Carrying a lower bound's operators from one geometry to the next: one Ge–Ge σ bond and one Ge–H σ bond of digermane with its Ge1–Ge2 bond stretched to 3.05 Å

Digermane (Ge₂H₆, SMILES [GeH3][GeH3], with its heavy atoms numbered from the left), with its Ge1–Ge2 bond stretched from 2.36 to 3.05 Å. Bond lengths in Å: Ge2–H8 1.50. We keep 4 electrons in 4 atom-centred combinations of RHF/def2-SVP orbitals, and freeze the other 66. They are 1 = sp(Ge2→H8), 2 = s(H8), 3 = sp(Ge1→Ge2), 4 = sp(Ge2→Ge1).

Let a_p and b_p remove an up and a down electron from orbital p, and E_pq = a_p†a_q + b_p†b_q. Then H = Σ h_pq E_pq + ½ Σ (pq|rs) (E_pq E_rs − δ_qr E_ps) is defined by these rounded integrals, with h_pq = h_qp and (pq|rs) = (qp|rs) = (rs|pq). Any others are set to zero. That can drop small repulsion integrals, apart from their mean field, which we add to h. With that and the rounding, this H is only a model of the active space. Energies are in millihartree.
h11 = −1201, h22 = −1328, h33 = −984, h44 = −1221, h12 = −314, h13 = −5, h14 = −127, h23 = −10, h24 = 4, h34 = −149
(11|11) = 447, (11|22) = 384, (11|33) = 195, (11|44) = 348, (22|22) = 778, (22|33) = 158, (22|44) = 259, (33|33) = 427, (33|44) = 259, (44|44) = 426
(12|12) = 14, (13|13) = 2, (14|14) = 37, (24|24) = 5, (34|34) = 10
(11|12) = 23, (11|13) = 5, (11|14) = 24, (11|24) = −4, (22|12) = 22, (22|13) = 7, (22|14) = 16, (22|23) = −5, (22|24) = −23, (22|34) = −3, (33|12) = −5, (33|13) = −7, (33|14) = 9, (33|24) = 6, (33|34) = 19, (44|12) = −5, (44|13) = −3, (44|14) = 22, (44|24) = 7, (44|34) = 19
(12|14) = 4, (12|24) = −3, (12|34) = −2, (13|14) = −3, (13|34) = −2, (14|24) = −4, (14|34) = 2, (24|34) = 2

E₀ is the lowest energy of this finite-basis H for 4 electrons with total spin 0. ⟨H⟩ is linear in the moments γ_pq = ⟨E_pq⟩ and Γ(pq|rs) = ⟨E_pq E_rs⟩ − δ_qr γ_ps, the spin-free one- and two-electron reduced density matrices (RDMs). As H is real, we can take the state to be real, with γ_pq = γ_qp and Γ(pq|rs) = Γ(rs|pq) = Γ(qp|sr). Minimizing ⟨H⟩ over all values of the moments that meet a chosen set of necessary conditions is a semidefinite program, and gives a lower bound (the variational 2-RDM method, or bootstrap).

Our operators are the excitations E_pq, the triplet excitations M_pq = √6 b_p†a_q, the singlet pairs S_pq = b_q a_p + b_p a_q, the triplet pairs T_pq = √6 a_q a_p, the hole pairs S† and T†, and c_p = √2 a_p and c†. The square roots only clear fractions. Averaging a state over all directions of its spin leaves γ and Γ unchanged, so we always do so, for trial states too. Then γ and Γ determine the averages of our operators' products. Normal ordering gives
⟨M_pq†M_rs⟩ = 3δ_pr γ_qs − Γ(qp|rs) − 2Γ(qs|rp)
⟨S_pq†S_rs⟩ = Γ(pr|qs) + Γ(ps|qr)
For holes, add 2δ_pq w_rs + 2δ_rs w_pq − δ_ps w_rq − δ_rq w_ps to each Γ(pq|rs), where w = δ − γ.

The N-representability conditions that we impose are:
- Sum rules, two for the number of electrons and one for the total spin: Σ γ_pp = 4, Σ_r Γ(pq|rr) = 3γ_pq and Σ_r Γ(pr|rq) = 0.
- Box bounds: 0 ≤ γ_pp ≤ 2, 0 ≤ Γ(pp|qq) ≤ 4, and any other γ is within ±1 and Γ within ±2.
- ⟨A†A⟩ ≥ 0 for each single operator A above.
- The square O†O has ⟨O†O⟩ ≥ 0 for every real combination O of the operators in a chosen basis, so that their moment matrix ⟨A†B⟩ is positive semidefinite. It has a block for each type of operator, and the constant 1 counts as type E. Complete blocks give the P (S, T), Q (S†, T†) and G (E, M) conditions.

This H is small enough to diagonalize, so we do that first. To make a trial state, we take the main kets of the exact lowest state, and optimize and round their amplitudes. This trial state, which we don't normalize, gives an upper bound. In its kets, pq creates the singlet pair a_p†b_q† + a_q†b_p†, and pp creates a_p†b_p†.
ψ = 50|12 34⟩ + 46|22 34⟩ + 37|11 34⟩ + 37|12 33⟩ + 37|12 44⟩ + 35|22 44⟩ + 33|22 33⟩ + 28|11 33⟩ + 26|11 44⟩ − 7|23 44⟩ − 5|11 23⟩ + 4|24 33⟩ + 3|13 22⟩ − 3|13 44⟩ − 2|11 24⟩ + 2|14 33⟩
Its energy is U ≈ −3832.598, and its correlation energy, counted from the determinant of its most occupied natural orbitals, is 24. The orbitals hold 0.91, 1.09, 1.00 and 1.00 electrons. By the gap we mean U minus the lower bound, and by a gain or loss a rise or fall of the lower bound. We also solve with complete blocks beforehand, and use that bound and E₀ to judge our progress and decide when to stop.

We start with an empty basis. The bound is then −5156.

At each step we look for single operators or small groups that would rule out the current minimizer, and shortlist them, mainly by cheap estimates that use ψ. We try each candidate by solving again, and keep the one that raises the bound most per operator. Those that we show or work through are picked afterwards: the winner, and a sample that favours large gains and violations. Choices are made before rounding, and ties or very near ties are broken arbitrarily. Gains, losses and computed bounds follow from the rounded gaps, so a very small gain or loss shows as zero. Moments, matrix entries, weights and other diagnostics are each rounded from unrounded values, so they can disagree in the last digits, or show as zero when small. Numbers are computed in floating point unless they are called proved. Proved bounds are rounded outwards, and the windows between them come from the printed numbers, as do percentages. By the minimizer we mean the optimal moments, taken near their analytic centre if they aren't unique.

The dual solution is a certificate: it writes ⟨H⟩ as the bound plus nonnegative terms, such as weighted squares. A term's slack is its value in ψ, so the slacks add up to the gap and show where the bound, or ψ, falls short. In a tight certificate, an operator's square can therefore have a large weight only if the operator nearly annihilates ψ. A certificate's split into squares isn't unique, so squares that we quote in different places can come from different splits.

Step 1. The gap is 1323. We try 22 candidates, and show 5.
Terms with most slack, taking at most one from each block: 110(1 − γ14) has 101; 47(2 − Γ(22|24)) has 93; 37(2 + Γ(14|14)) has 74.
The off-diagonal moments that lower the minimizer's energy most, relative to ψ, are γ14 = 1 (0.09 in ψ; coefficient −254 in ⟨H⟩, counting every term with this moment), Γ(11|12) = −2 (0.43 in ψ; coefficient 46 in ⟨H⟩) and Γ(11|14) = −2 (0.04 in ψ; coefficient 48 in ⟨H⟩).
Gains from some candidates: E14, E33 and E41 → 69; M11 and M12 → 4; M11, M14 and M43 → 29; M14 and M24 → 86; M22 and M42 → 99.
A larger group can help where its members can't. So when progress is slow, we may also add many of a block's operators at once, and repeatedly drop those that the certificate needs least. Of the groups along the way that are small enough for one step (never over 14) and keep over 15% of the gain that the pruning starts with, we take the one that gains most per operator. Blocks that are hardly violated or lack fewer than four operators are left out. A dash means that the operators added gain too little to be worth pruning, or that pruning left no such group.
block | lowest eigenvalue if complete | missing operators | gain from all | group left by pruning | its gain | per operator
E | −15 | 17 | 1285 | 1, E11, E12, E14, E21, E22, E34, E41, E42, E43, E44 | 1049 | 95
M | −28 | 16 | 1282 | M12, M13, M21, M22, M23, M24, M31, M32, M33, M42, M43, M44 | 1042 | 87
S | −13 | 10 | 703 | S11, S12, S13, S14, S22, S23, S24, S34, S44 | 649 | 72
S† | −12 | 10 | 889 | S11†, S12†, S13†, S14†, S22†, S23†, S24†, S33†, S34†, S44† | 889 | 89
T | −7.3 | 6 | 202 | T12, T13, T14, T23, T24, T34 | 202 | 34
T† | −7.3 | 6 | 202 | T12†, T13†, T14†, T23†, T24†, T34† | 202 | 34
c | −1.0 | 4 | 64 | – | – | –
c† | −1.0 | 4 | 44 | – | – | –
We keep the constant, E11, E12, E14, E21, E22, E34, E41, E42, E43 and E44.

In tables, O combines the new operators, and perhaps some already in the basis, so that its square has a negative average at the minimizer.

Steps 2 to 12, showing only what we keep:
step | gap | add | O | ⟨O†O⟩ | in ψ | gain
2 | 274.4 | E13 | E13 + 0.7 E11 − 0.7 E14 | −5.1 | 0.56 | 112.5
3 | 161.9 | E24 | E24 + E42 | −3.5 | 1.0 | 82.7
4 | 79.2 | E23 | E23 − 0.8 E22 | −2.7 | 1.7 | 31.4
5 | 47.8 | E31 | E13 + E31 | −3.0 | 1.0 | 9.5
6 | 38.3 | M34, M43, M44 | M34 − M43 + 0.9 M44 | −2.1 | 0.65 | 14.7
7 | 23.62 | M11, M12, M21 | M11 + 0.9 M21 − 0.8 M12 | −1.0 | 0.29 | 15.49
8 | 8.13 | E32 | E31 − E32 + 0.8 E14 + 0.8 E23 | −0.24 | 0.093 | 1.90
9 | 6.23 | S12†, S22†, S44† | S22† + 0.7 S12† + 0.3 S44† | −0.090 | 0.065 | 1.02
10 | 5.21 | S34† | S44† + 0.9 S22† + 0.7 S34† + 0.5 S12† | −0.11 | 0.039 | 0.85
11 | 4.36 | S33† | S33† + 0.7 S34† + 0.2 S22† | −0.029 | 0.028 | 0.59
12 | 3.77 | M42 | M21 + 0.8 M12 + 0.1 M42 | −0.019 | 0.011 | 0.37

With 28 operators added, the gap is 3.40. We stop here to keep the program small. The gap misses our target of 2.424 by a factor of about 1.40, so we loosen our targets for the later geometries by that factor. We try removing each operator in turn, but drop none.

The sum-of-squares certificate for the conditions that we chose, rounded to rational numbers and verified in exact arithmetic, proves E₀ ≥ −3836.00. These are some of its main squares:
weight | operator | slack
393 | E11 + 0.58 E22 + 0.25 E44 − 1.76 + … | 0.21
207 | E22 − 0.47 E21 + 0.35 E12 − 1.05 + … | 0.14
141 | E44 + 0.37 E34 − 0.34 E43 − 1.02 + … | 0.10
66 | M11 − 0.69 M12 + 0.52 M21 − 0.09 M43 + … | 0.22
The sum E11 + E22 counts the electrons in sp(Ge2→H8) and s(H8) together, and that number fluctuates much less than its parts: its variance is 0.0088 in ψ, against 0.40 for E11 alone.
The operator E22 − 1.1 E21 takes an electron from the antibonding combination of s(H8) and sp(Ge2→H8), φ2 − 1.1φ1 (where φ_p is orbital p), which holds only 0.02 electrons. So its square averages to only 0.064 in ψ, against 1.6 for E22 alone.
The operator E44 − E43 takes an electron from the antibonding combination of sp(Ge2→Ge1) and sp(Ge1→Ge2), φ4 − φ3, which holds only 0.05 electrons. So its square averages to only 0.14 in ψ, against 1.4 for E44 alone.

With the trial state, we have proved −3836.00 ≤ E₀ ≤ −3832.59, a window of 3.41, or 14% of ψ's correlation energy. Our earlier diagonalization gave E₀ ≈ −3833.02, so the lower bound is off by 2.98 and the upper by 0.43.

The next geometry: one Ge–Ge σ bond and one Ge–H σ bond of digermane with its Ge1–Ge2 bond stretched to 3.50 Å. We number each geometry's orbitals to match the last as well as we can, by their names, integrals and mean-field density, and carry each operator over by those numbers. H now has these integrals:
h11 = −1173, h22 = −1309, h33 = −905, h44 = −1164, h12 = −315, h13 = −4, h14 = −118, h23 = −8, h24 = 13, h34 = −94
(11|11) = 448, (11|22) = 384, (11|33) = 173, (11|44) = 340, (22|22) = 777, (22|33) = 143, (22|44) = 255, (33|33) = 407, (33|44) = 227, (44|44) = 407
(12|12) = 14, (13|13) = 2, (14|14) = 35, (24|24) = 5, (34|34) = 7
(11|12) = 23, (11|13) = 4, (11|14) = 23, (11|24) = −5, (11|34) = −3, (22|12) = 22, (22|13) = 6, (22|14) = 14, (22|23) = −6, (22|24) = −25, (22|34) = −4, (33|12) = −4, (33|13) = −4, (33|14) = 7, (33|24) = 5, (33|34) = 12, (44|12) = −4, (44|13) = −3, (44|14) = 21, (44|24) = 8, (44|34) = 12
(12|14) = 3, (12|24) = −3, (12|34) = −2, (13|14) = −3, (14|24) = −3, (14|34) = 2

As before, we first diagonalize H, solve with complete blocks, and make a trial state:
ψ = 100|12 34⟩ + 92|22 34⟩ + 74|11 34⟩ + 63|12 33⟩ + 61|12 44⟩ + 59|22 44⟩ + 56|22 33⟩ + 49|11 33⟩ + 43|11 44⟩ − 15|23 44⟩ − 11|11 23⟩ + 8|13 22⟩ − 8|13 44⟩ + 8|24 33⟩ − 4|11 24⟩ + 4|14 33⟩ + 3|14 22⟩ − 2|33 44⟩
Its energy is U ≈ −3646.357, and its correlation energy, counted from the determinant of its most occupied natural orbitals, is 33. The orbitals hold 0.91, 1.09, 1.01 and 0.99 electrons.

With the same 28 operators, the bound is −3649.75 and the gap is 3.39. This is what removing some of them would lose, for the last H and for this one:
operator | loss before | loss now
1 | 79.5 | 93.0
E11 | 152.4 | 144.4
E23 | 3.43 | 3.34
E31 | 6.23 | 5.65
E41 | 87.0 | 91.4
E42 | 4.05 | 9.04
M11 | 8.81 | 9.16
M34 | 0.12 | 0.05
M42 | 0.37 | 0.36
S44† | 1.20 | 1.76

If a square averages to −v at the minimizer, forcing it up to zero should raise the bound by about kv²/2, where k is its stiffness. A new operator often gains more than that, since it allows other squares too. One extra solve gives the stiffness of every square: 1/k = gᵀ(∇²Φ)⁻¹g, where g is the gradient of that average with respect to the independent moments, and Φ = −μ Σ log det is the interior-point solver's barrier, summed over the blocks and scalar inequalities, at the central path's point with μ = gap/200.

Step 1. The gap is 3.39. We try 22 candidates, and show 7.
Terms with most slack: the square of E42 − 0.89 E14 − 0.88 E41 − 0.53 E24 + … with weight 39 has 1.7; the square of M11 − 0.82 M12 + 0.36 M21 − 0.22 M43 + … with weight 51 has 0.41.
Off the diagonal, the energy is lowered most by γ14 = 0.117 (0.106 in ψ; coefficient −236 in ⟨H⟩), Γ(14|14) = −0.03 (0.00 in ψ; coefficient 35 in ⟨H⟩), γ24 = 0.006 (0.019 in ψ; coefficient 26 in ⟨H⟩) and Γ(11|12) = 0.429 (0.433 in ψ; coefficient 46 in ⟨H⟩).
add | lowest eigenvector of the enlarged matrix | eigenvalue −v | eigenvector's square in ψ | k | kv²/2 | gain
M13 | 0.6 M12 + 0.6 M43 + 0.4 M21 + 0.1 M13 + … | −0.017 | 0.0031 | 1600 | 0.23 | 0.37
M14 | 0.7 M12 + 0.5 M21 + 0.4 M43 + 0.1 M14 + … | −0.019 | 0.0035 | 1200 | 0.22 | 0.40
M23 | 0.7 M43 + 0.5 M12 + 0.4 M21 − 0.1 M23 + … | −0.013 | 0.0020 | 1300 | 0.11 | 0.19
S11†, S13†, S14† | 0.7 S44† + 0.4 S11† + 0.3 S14† − 0.3 S22† + … | −0.019 | 0.0039 | 830 | 0.15 | 0.48
S14† | 0.8 S44† + 0.4 S34† − 0.3 S33† + 0.2 S14† + … | −0.013 | 0.0031 | 2600 | 0.22 | 0.21
S23† | 0.8 S44† − 0.4 S33† + 0.3 S34† + 0.2 S23† + … | −0.0090 | 0.0077 | 740 | 0.03 | 0.03
T12, T14 | T12 + 0.1 T14 | −0.012 | 0.0026 | 4400 | 0.32 | 0.26
We keep M14, which moves an electron from sp(Ge2→Ge1) to sp(Ge2→H8) and flips its spin.

Step 2. The gap is 2.985. We try 22 candidates, and show 11.
(a) The minimizer has Γ(24|34) = −0.012 (0.008 in ψ; coefficient 0 in ⟨H⟩) and Γ(33|44) = 0.738 (0.728 in ψ). For A = M34, B = M43, C = M24 and D = M14,
⟨A†A⟩ = 3γ44 − 2Γ(33|44) − Γ(34|43) = 0.807
⟨A†B⟩ = −3Γ(34|34) = −0.815, ⟨B†B⟩ = 3γ33 − 2Γ(33|44) − Γ(34|43) = 0.845
⟨A†C⟩ = −2Γ(23|44) − Γ(24|43) = 0.126, ⟨B†C⟩ = −3Γ(24|34) = 0.037, ⟨C†C⟩ = 3γ44 − 2Γ(22|44) − Γ(24|42) = 1.344
⟨A†D⟩ = −2Γ(13|44) − Γ(14|43) = 0.026, ⟨B†D⟩ = −3Γ(14|34) = −0.125, ⟨C†D⟩ = −2Γ(12|44) − Γ(14|42) = −1.445, ⟨D†D⟩ = 3γ44 − 2Γ(11|44) − Γ(14|41) = 1.67
So O = A + 0.9B − 0.7C − 0.5D has ⟨O†O⟩ = −0.048, against 0.066 in ψ.
Adding M24 would give the enlarged matrix the lowest eigenvalue −0.034, whose eigenvector's square has stiffness 56, which suggests a gain of 0.032. It gains 0.056.
(b) The minimizer has Γ(44|44) = 0.276 (0.280 in ψ) and Γ(33|33) = 0.2831 (0.2863 in ψ). For A = S33†, B = S44† and C = S14†,
⟨A†A⟩ = 4 − 4γ33 + 2Γ(33|33) = 0.526
⟨A†B⟩ = 2Γ(34|34) = 0.543, ⟨B†B⟩ = 4 − 4γ44 + 2Γ(44|44) = 0.562
⟨A†C⟩ = 2Γ(13|43) = −0.017, ⟨B†C⟩ = −2γ14 + 2Γ(14|44) = −0.124, ⟨C†C⟩ = 2 − γ11 − γ44 + Γ(11|44) + Γ(14|41) = 0.53
So O = A − B − 0.2C has ⟨O†O⟩ = −0.020, against 0.0029 in ψ.
Adding S14† would give eigenvalue −0.015 and stiffness 2300, so we expect 0.26. It gains 0.234.
Gains from other candidates: M13 and M23 → 0.184; M31 → 0.114; M31 and M32 → 0.189; M32 → 0.073; M33 → 0.092; S12, S22 and S44 → 0.218; S11† → 0.069; S13† and S23† → 0.159; T23† and T34† → 0.089.
We keep S14†, which puts a singlet pair into sp(Ge2→H8) and sp(Ge2→Ge1). The new certificate has S14† in the square of S44† + 0.58 S34† + 0.16 S14† − 0.11 S12† + …, with weight 26, and its cross terms with S14† supply 17 of the coefficient 42 of Γ(14|44) in ⟨H⟩.

Steps 3 and 4, showing only what we keep:
step | gap | add | O | ⟨O†O⟩ | in ψ | gain
3 | 2.751 | M22 | M12 + 0.9 M22 + 0.2 M42 | −0.010 | 0.0072 | 0.266
4 | 2.485 | M41 | M21 − 0.7 M22 − 0.5 M41 + 0.4 M42 + 0.15 M14 | −0.026 | 0.029 | 0.306

With 4 operators added, the gap is 2.179. We stop here, because the gap meets our loosened target of 2.253, though it misses the original one of 1.607. Complete blocks would leave 0.477. We try removing each operator in turn, but drop none.

The sum-of-squares certificate for the conditions that we chose, rounded to rational numbers and verified in exact arithmetic, proves E₀ ≥ −3648.537. These are some of its main squares:
weight | operator | slack
472 | E22 + 0.46 E11 − 0.26 E21 − 1.63 + … | 0.13
184 | E11 + 0.43 E21 + 0.43 E44 − 1.41 + … | 0.10
62 | M22 + 0.45 M12 − 0.41 M21 + 0.31 M11 + … | 0.12
29 | M11 − 0.78 M12 + 0.38 M21 − 0.19 M43 + … | 0.04
The sum E11 + E22 counts the electrons in sp(Ge2→H8) and s(H8) together, and that number fluctuates much less than its parts: its variance is 0.012 in ψ, against 0.40 for E22 alone.

With the trial state, we have proved −3648.537 ≤ E₀ ≤ −3646.357, a window of 2.180, or 6.6% of ψ's correlation energy. Our earlier diagonalization gave E₀ ≈ −3646.448, so the lower bound is off by 2.089 and the upper by 0.091.

The next geometry: one Ge–Ge σ bond and one Ge–H σ bond of digermane with its Ge1–Ge2 bond stretched to 4.85 Å. H now has these integrals:
h11 = −1120, h22 = −1271, h33 = −743, h44 = −1064, h12 = −320, h13 = −4, h14 = −106, h23 = −3, h24 = 19, h34 = −30
(11|11) = 449, (11|22) = 384, (11|33) = 126, (11|44) = 330, (22|22) = 776, (22|33) = 109, (22|44) = 248, (33|33) = 380, (33|44) = 156, (44|44) = 380
(12|12) = 14, (14|14) = 33, (24|24) = 5, (34|34) = 3
(11|12) = 24, (11|13) = 2, (11|14) = 22, (11|24) = −5, (11|34) = −5, (22|12) = 22, (22|13) = 4, (22|14) = 13, (22|23) = −7, (22|24) = −26, (22|34) = −4, (33|12) = −2, (33|14) = 3, (33|24) = 3, (33|34) = 3, (44|12) = −4, (44|13) = −2, (44|14) = 19, (44|24) = 8, (44|34) = 3
(12|14) = 3, (12|24) = −3, (13|14) = −2, (14|24) = −3

As before, we first diagonalize H, solve with complete blocks, and make a trial state:
ψ = 50|12 34⟩ + 46|22 34⟩ + 37|11 34⟩ + 14|12 33⟩ + 14|12 44⟩ + 13|22 44⟩ + 12|22 33⟩ + 11|11 33⟩ + 10|11 44⟩ − 9|23 44⟩ − 6|11 23⟩ + 5|13 22⟩ − 5|13 44⟩ + |24 33⟩
Its energy is U ≈ −3376.908, and its correlation energy, counted from the determinant of its most occupied natural orbitals, is 74. The orbitals hold 0.91, 1.09, 1.00 and 1.01 electrons, each rounded separately.

With the same 32 operators, the bound is −3379.724 and the gap is 2.816. This is what removing some of them would lose, for the last H and for this one:
operator | loss before | loss now
E12 | 2.15 | 4.69
E31 | 4.78 | 1.03
E42 | 3.20 | 5.45
M41 | 0.306 | 0.58
M42 | 0.102 | 0.28
S22† | 2.38 | 2.00
S44† | 1.86 | 2.25

We add nothing here, because the gap meets our loosened target of 3.22, though it misses the original one of 2.294. Complete blocks would leave 0.748. We try removing each operator in turn, but drop none.

The sum-of-squares certificate for the conditions that we chose, rounded to rational numbers and verified in exact arithmetic, proves E₀ ≥ −3379.724. These are some of its main squares:
weight | operator | slack
556 | E22 + 0.47 E11 − 0.26 E21 − 1.67 + … | 0.19
196 | E11 + 0.51 E44 + 0.44 E21 − 1.51 + … | 0.10
59 | M22 − 0.61 M21 + 0.41 M12 + 0.2 M11 + … | 0.37
24 | M11 − 0.75 M12 + 0.41 M21 + 0.2 M41 + … | 0.10
The sum E11 + E22 counts the electrons in sp(Ge2→H8) and s(H8) together, and that number fluctuates much less than its parts: its variance is 0.018 in ψ, against 0.40 for E22 alone.

With the trial state, we have proved −3379.724 ≤ E₀ ≤ −3376.907, a window of 2.817, or 3.8% of ψ's correlation energy. Our earlier diagonalization gave E₀ ≈ −3377.203, so the lower bound is off by 2.521 and the upper by 0.296.

Here is a summary, with the gap that each H has if we give it the final basis, or complete blocks:
Ge1–Ge2 in Å | gap at first | added | dropped | kept | gap then | with the final basis | with complete blocks
3.05 | 1323 | 28 | 0 | 28 | 3.40 | 2.283 | 0.783
3.5 | 3.39 | 4 | 0 | 32 | 2.179 | 2.179 | 0.477
4.85 | 2.816 | 0 | 0 | 32 | 2.816 | 2.816 | 0.748